BHe⁶⁺ at a bond length of 2, lowest δ state: bounding the mean distance from the nucleus of charge 2 from both sides by a moment bootstrap

An electron moves around two fixed nuclei on the z axis: A, of charge 5, at z = −1, and B, of charge 2, at z = 1. The boron nucleus is A, not B. The electron's distances are a from A and b from B. E is the lowest level with angular momentum 2 about the z axis. In atomic units, without the constant Coulomb energy between A and B,
  H = −∇²/2 + V, with V = −5/a − 2/b.
Take it as known from a trial state that E ≤ −2.19386. The trial state's other means are not bounds, however. The task is to bound the mean distance from the nucleus of charge 2 in the exact state, without a basis set.

The configurations are |a − b| ≤ 2 ≤ a + b. Let c = (a² + b² − 4)/(2ab), the cosine of the angle between the directions to A and B. The lowest state is unique and has no nodes beyond those that its symmetry forces, so it is χ times a function of a and b, where χ = (x + iy)². As ∇²χ = 0, ∇²(χf) = χΔf, where Δf = ∇²f + 2∇χ·∇f/χ. Then
  |∇a|² = 1, |∇b|² = 1, ∇a·∇b = c, Δa = 6/a, Δb = 6/b.
The quantity to bound is the mean of O = b. In the trial state, which comes from a large variational calculation, this mean is about 2.512 (computed).

Let ψ be the lowest state, ⟨X⟩ the mean of X with weight |ψ|², and g = ∇ ln(ψ/χ). For any function f, ⟨f(H − E)⟩ = 0, which after integrating by parts reads
  ⟨f|g|²/2 + f(V − E) − Δf/4⟩ = 0.
For any vector field Y, integrating by parts gives
  ⟨Y·g + div Y/2⟩ = 0,
where div includes the weight |χ|², so that div(h∇v) = ∇h·∇v + hΔv. Here Y and ∇f must stay bounded near the charges, have no jumps, and grow at most like a power, so that no boundary term is left. The bootstrap keeps a few of these identities, forgets that they come from a wave function, and allows any probability distribution of the configuration and of g that satisfies them. The bound is the most extreme mean of any allowed distribution. An identity that this distribution already satisfies can't improve it alone. One that it violates may not either, if other distributions tie with it. To prove a bound, add the identities with multipliers, so that f and Y become sums. Completing the square in g gives
  ⟨f(V − E) − Δf/4 + div Y/2 − |Y|²/(2f)⟩ ≤ 0, provided that f ≥ 0.
As f ≥ 0, this stays true with E raised to −2.19386. Call the function in these brackets U. Then if O + U ≥ C everywhere, ⟨O⟩ ≥ C, and if O − U ≤ C everywhere, ⟨O⟩ ≤ C. “Proved” means that this was verified rigorously for all configurations by Bernstein subdivision. Proved bounds are rounded outwards. Limits are for ε → 0⁺, and a vanishing probability can still add to a mean that is large there. The distributions are rounded, so they meet even the kept identities only to within about 3% of their terms.

Each round scans a list of 28 simple identities (27 for the upper bound) for single additions, taking each f with its matching Y. It also looks for groups, by adding all the identities up to some degree and, if they gain, dropping the least useful in turn. It sets aside additions that gain too little, are numerically doubtful, or would bring more than 6 new identities or 14 in all. Of the rest it keeps the one with the largest estimate of ln(old gap/new gap)/(n + 1), even if another has a better bound. Here n is the number of identities added, and the gap is to the trial state's mean of O. Any other additions shown are picked afterwards, and only if their bounds are worse and don't nearly tie. The tests on the distributions also come afterwards, and play no part in the choice.

First the lower bound. Start with (1), (2) and (3):
  (1) f = 1: ⟨|g|²⟩/2 − 5⟨1/a⟩ − 2⟨1/b⟩ − E = 0.
  (2) Y = ∇a: ⟨∇a·g⟩ + 3⟨1/a⟩ = 0.
  (3) Y = ∇b: ⟨∇b·g⟩ + 3⟨1/b⟩ = 0.
With f = 0.24 and Y = 0.4∇a + 0.4∇b, ⟨O⟩ ≥ 0.89 is proved.
The allowed distribution with the smallest ⟨O⟩ is about this one (computed), which no wave function has:
  probability 1 at a = 2.89, b = 0.89 (on the axis, on the side of B), with g = −1.67∇a − 1.67∇b
  probability 0.77ε at a = ε, b = 2 + ε (at A), with g = −1.67∇a − 1.67∇b

Round 1. Some of the candidate identities, tested on this distribution with E = −2.19386:
  (4) f = a: ⟨a|g|²⟩/2 − 3⟨1/a⟩/2 − 5 − 2⟨a/b⟩ − E⟨a⟩ = 0.
    Here the left side is 16.1 − 1.7 − 5.0 − 6.5 + 6.3 ≈ 9.2.
  (5) Y = a∇b: ⟨a∇b·g⟩ + 3⟨a/b⟩ + ⟨c⟩/2 = 0.
    Here the left side is −9.65 + 9.74 + 0.50 ≈ 0.59.
  (6) Y = a∇a: ⟨a∇a·g⟩ + 7/2 = 0.
    Here the left side is −9.65 + 3.50 ≈ −6.15.
  (7) f = ab: ⟨ab|g|²⟩/2 − 3⟨a/b⟩/2 − 3⟨b/a⟩/2 − 2⟨a⟩ − 5⟨b⟩ − ⟨c⟩/2 − E⟨ab⟩ = 0.
    Here the left side is 14.3 − 4.9 − 2.8 − 5.8 − 4.5 − 0.5 + 5.6 ≈ 1.4.
  (8) Y = ab∇a: ⟨ab∇a·g⟩ + 7⟨b⟩/2 + ⟨ac⟩/2 = 0.
    Here the left side is −8.59 + 3.12 + 1.45 ≈ −4.02.
  (9) Y = ab∇b: ⟨ab∇b·g⟩ + 7⟨a⟩/2 + ⟨bc⟩/2 = 0.
    Here the left side is −8.6 + 10.1 + 0.4 ≈ 1.9.
  (10) f = b: ⟨b|g|²⟩/2 − 3⟨1/b⟩/2 − 2 − 5⟨b/a⟩ − E⟨b⟩ = 0.
    Here the left side is 4.96 − 1.69 − 2.00 − 9.24 + 1.95 ≈ −6.02.
  (11) Y = b∇a: ⟨b∇a·g⟩ + 3⟨b/a⟩ + ⟨c⟩/2 = 0.
    Here the left side is −2.97 + 5.54 + 0.50 ≈ 3.07.
  (12) Y = b∇b: ⟨b∇b·g⟩ + 7/2 = 0.
    Here the left side is −2.97 + 3.50 ≈ 0.53.
Adding identities to those kept so far would give (computed):
  (4), (5) and (6): ⟨O⟩ ≥ 2.22
  (7), (8) and (9): ⟨O⟩ ≥ 1.51
  (10), (11) and (12): ⟨O⟩ ≥ 1.55
Keep (4), (5) and (6). Leaving one of them out would give, for example (computed):
  (4) and (5) alone: ⟨O⟩ ≥ 2.12
  (4) and (6) alone: ⟨O⟩ ≥ 1.58
With f = 4.03 + 0.07a and Y = (7.9 − 0.9a)∇a + (0.3 + 1.3a)∇b, ⟨O⟩ ≥ 2.21 is proved.
The allowed distribution with the smallest ⟨O⟩ is about this one (computed), which no wave function has:
  probability 0.861 at a = 1.47, b = 2.29 (on the side of A), with g = −1.59∇a − 0.535∇b
  probability 0.12 at a = 3.7, b = 1.7 (on the axis, on the side of B), with g = −1.07∇a − 1.19∇b
  probability 0.019 at a = 1.15, b = 0.85 (between A and B, on the side of B), with g = −1.67∇a − 0.44∇b
  probability 0.021ε at a = 1/ε + 2, b = 1/ε (far away, on the axis, on the side of B), with g = 12.9∇a − 18.6∇b

Round 2. Some of the candidate identities, tested on this distribution with E = −2.19386:
  (13) f = a²: ⟨a²|g|²⟩/2 − 7/2 − 2⟨a²/b⟩ − 5⟨a⟩ − E⟨a²⟩ = 0.
    Here the left side tends to +∞.
  (14) Y = a²∇b: ⟨a²∇b·g⟩ + 3⟨a²/b⟩ + ⟨ac⟩ = 0.
    Here the left side tends to −∞.
  (15) Y = a²∇a: ⟨a²∇a·g⟩ + 4⟨a⟩ = 0.
    Here the left side tends to −∞.
  (10) as above.
    Here the left side is 4.50 − 0.70 − 2.00 − 7.05 + 4.85 ≈ −0.40.
  (11) as above.
    Here the left side is −4.27 + 4.23 + 0.27 ≈ 0.23.
  (12) as above.
    Here the left side is −3.20 + 3.50 ≈ 0.30.
Adding identities to those kept so far would give (computed):
  (13), (14) and (15): ⟨O⟩ ≥ 2.339
  (10), (11) and (12): ⟨O⟩ ≥ 2.272
  (11): ⟨O⟩ ≥ 2.248
Keep (13), (14) and (15). Leaving one of them out would give, for example (computed):
  (13) and (14) alone: ⟨O⟩ ≥ 2.335
  (13) and (15) alone: ⟨O⟩ ≥ 2.310
With f = 3.768 + 0.19a + 0.04a² and Y = (6.47 + 0.4a − 0.2a²)∇a + (0.6 + 0.8a + 0.2a²)∇b, ⟨O⟩ ≥ 2.334 is proved.
The allowed distribution with the smallest ⟨O⟩ is about this one (computed), which no wave function has:
  probability 0.39 at a = 2.61, b = 2.29 (on the side of B), with g = −1.36∇a − 0.893∇b
  probability 0.26 at a = 1.66, b = 2.39 (on the side of A), with g = −1.57∇a − 0.591∇b
  probability 0.24 at a = 1.03, b = 3.03 (on the axis, on the side of A), with g = −1.66∇a − 0.41∇b
  probability 0.11 at a = 1.15, b = 0.85 (between A and B, on the side of B), with g = −1.65∇a − 0.44∇b

Round 3. Some of the candidate identities, tested on this distribution with E = −2.19386:
  (9) as above.
    Here the left side is −7.16 + 6.38 + 0.79 ≈ 0.01.
  (12) as above.
    Here the left side is −3.92 + 3.50 ≈ −0.42.
  (11) as above.
    Here the left side is −4.55 + 4.51 + 0.27 ≈ 0.23.
Adding identities to those kept so far would give (computed):
  (9): no gain (meaning under about 1% of what is left to gain)
  (12): ⟨O⟩ ≥ 2.363
  (11): ⟨O⟩ ≥ 2.359
  (11) and (12): ⟨O⟩ ≥ 2.418
Keep (11) and (12). With f = 9.752 − 1.1a + 0.07a² and Y = (14.37 − 2a + 0.7b − 0.1a²)∇a + (3.07 + 0.9a − 0.4b + 0.09a²)∇b, ⟨O⟩ ≥ 2.414 is proved.
The allowed distribution with the smallest ⟨O⟩ is about this one (computed), which no wave function has:
  probability 0.452 at a = 1.19, b = 2.19 (on the side of A), with g = −1.57∇a − 0.4∇b
  probability 0.26 at a = 2.33, b = 2.04 (on the side of B), with g = −1.4∇a − 0.639∇b
  probability 0.18 at a = 2.74, b = 3.52 (on the side of A), with g = −1.46∇a − 0.661∇b
  probability 0.055 at a = 2.21, b = 0.94 (on the side of B), with g = −1.32∇a − 0.668∇b
  probability 0.053 at a = 2.9, b = 4 (on the side of A), with g = −1.47∇a − 0.676∇b

Round 4. Some of the candidate identities, tested on this distribution with E = −2.19386:
  (10) as above.
    Here the left side is 4.33 − 0.69 − 2.00 − 6.94 + 5.30 ≈ 0.00.
  (16) Y = b²∇a: ⟨b²∇a·g⟩ + 3⟨b²/a⟩ + ⟨bc⟩ = 0.
    Here the left side is −12.0 + 10.2 + 1.5 ≈ −0.3.
  (17) f = a³: ⟨a³|g|²⟩/2 − 6⟨a⟩ − 2⟨a³/b⟩ − 5⟨a²⟩ − E⟨a³⟩ = 0.
    Here the left side is 18.2 − 11.5 − 7.9 − 20.6 + 21.1 ≈ −0.7.
  (18) Y = a³∇a: ⟨a³∇a·g⟩ + 9⟨a²⟩/2 = 0.
    Here the left side is −18.2 + 18.5 ≈ 0.3.
  (19) Y = a³∇b: ⟨a³∇b·g⟩ + 3⟨a³/b⟩ + 3⟨a²c⟩/2 = 0.
    Here the left side is −15.8 + 11.9 + 4.1 ≈ 0.2.
  (9) as above.
    Here the left side is −7.65 + 6.69 + 0.73 ≈ −0.23.
Adding identities to those kept so far would give (computed):
  (10): no gain
  (16): ⟨O⟩ ≥ 2.427
  (17), (18) and (19): ⟨O⟩ ≥ 2.431
  (9): ⟨O⟩ ≥ 2.441
Keep (9). With f = 10.742 − 1.275a + 0.073a² and Y = (14.77 − 2.6a + 1.27b + 0.03a²)∇a + (3.74 + 0.8a − 0.2b + 0.1a² − 0.2ab)∇b, ⟨O⟩ ≥ 2.438 is proved.

Now the upper bound. Start with (1), (2) and (3).
No bound is found with these alone, so the search first adds (10) and (11).
With f = 1.2421b and Y = (0.0009 + 2.07b)∇a + 0.684∇b, ⟨O⟩ ≤ 2.59 is proved.
The allowed distribution with the largest ⟨O⟩ is about this one (computed), which no wave function has:
  probability 0.921 at a = 4.44, b = 2.44 (on the axis, on the side of B), with g = −1.67∇a − 0.23∇b
  probability 0.036 at a = 0.08, b = 2.08 (on the axis, on the side of A), with g = −1.67∇a − 0.26∇b
  probability 0.03 at a = 2.11, b = 0.11 (on the axis, on the side of B), with g = −1.67∇a − 5.01∇b
  probability 0.013 at a = 3, b = 1 (on the axis, on the side of B), with g = −1.67∇a − 0.551∇b
  probability 0.25ε at a = 1/ε + 2, b = 1/ε (far away, on the axis, on the side of B), with g = −1.67∇a

Round 1. Some of the candidate identities, tested on this distribution with E = −2.19386:
  (6) as above.
    Here the left side is −8.70 + 3.50 ≈ −5.20.
Adding identities to those kept so far would give (computed):
  (6): ⟨O⟩ ≤ 2.538
Keep (6). With f = 0.375 + 1.567b and Y = (0.17 − 0.08a + 2.84b)∇a + 1.22∇b, ⟨O⟩ ≤ 2.539 is proved.
The allowed distribution with the largest ⟨O⟩ is about this one (computed), which no wave function has:
  probability 0.86 at a = 1.68, b = 2.36 (on the side of A), with g = −1.65∇a − 0.3∇b
  probability 0.068 at a = 2.9, b = 1.5 (on the side of B), with g = −1.54∇a − 0.45∇b
  probability 0.066 at a = 4, b = 6 (on the axis, on the side of A), with g = −1.73∇a − 0.12∇b
  probability 0.006 at a = 0.1, b = 1.9 (between A and B, on the side of A), with g = −1.66∇a − 0.36∇b

Round 2. Some of the candidate identities, tested on this distribution with E = −2.19386:
  (5) as above.
    Here the left side is −2.56 + 2.36 + 0.29 ≈ 0.09.
  (7) as above.
    Here the left side is 9.0 − 1.2 − 2.2 − 3.8 − 12.7 − 0.3 + 11.6 ≈ 0.4.
  (8) as above.
    Here the left side is −9.68 + 8.89 + 0.61 ≈ −0.18.
  (9) as above.
    Here the left side is −7.55 + 6.67 + 0.79 ≈ −0.09.
  (4) as above.
    Here the left side is 3.24 − 0.92 − 5.00 − 1.58 + 4.18 ≈ −0.08.
  (20) f = b²: ⟨b²|g|²⟩/2 − 7/2 − 5⟨b²/a⟩ − 2⟨b⟩ − E⟨b²⟩ = 0.
    Here the left side is 12.4 − 3.5 − 18.6 − 5.1 + 16.1 ≈ 1.3.
  (16) as above.
    Here the left side is −13.4 + 11.1 + 1.6 ≈ −0.7.
  (13) as above.
    Here the left side is 6.93 − 3.50 − 3.17 − 9.53 + 8.90 ≈ −0.37.
  (21) Y = b²∇b: ⟨b²∇b·g⟩ + 4⟨b⟩ = 0.
    Here the left side is −10.4 + 10.2 ≈ −0.2.
Adding identities to those kept so far would give (computed):
  (5): ⟨O⟩ ≤ 2.5375
  (7), (8) and (9): ⟨O⟩ ≤ 2.5374
  (4), (9), (13), (16) and (20): ⟨O⟩ ≤ 2.5219
  (4) and (5): ⟨O⟩ ≤ 2.5370
  (16), (20) and (21): ⟨O⟩ ≤ 2.5335
Keep (4), (9), (13), (16) and (20). Leaving one of them out would give, for example (computed):
  (4), (13), (16) and (20) alone: ⟨O⟩ ≤ 2.5268
  (4), (9), (16) and (20) alone: ⟨O⟩ ≤ 2.5257
With f = 0.8658 − 0.17a + 1.752b + 0.02a² + 0.048b² and Y = (0.846 − 0.3a + 3.25b + 0.045b²)∇a + (1.438 + 0.087ab)∇b, ⟨O⟩ ≤ 2.522 is proved.
One more round was tried, but did not end in a better proved bound.

Together, 2.438 ≤ ⟨O⟩ ≤ 2.522.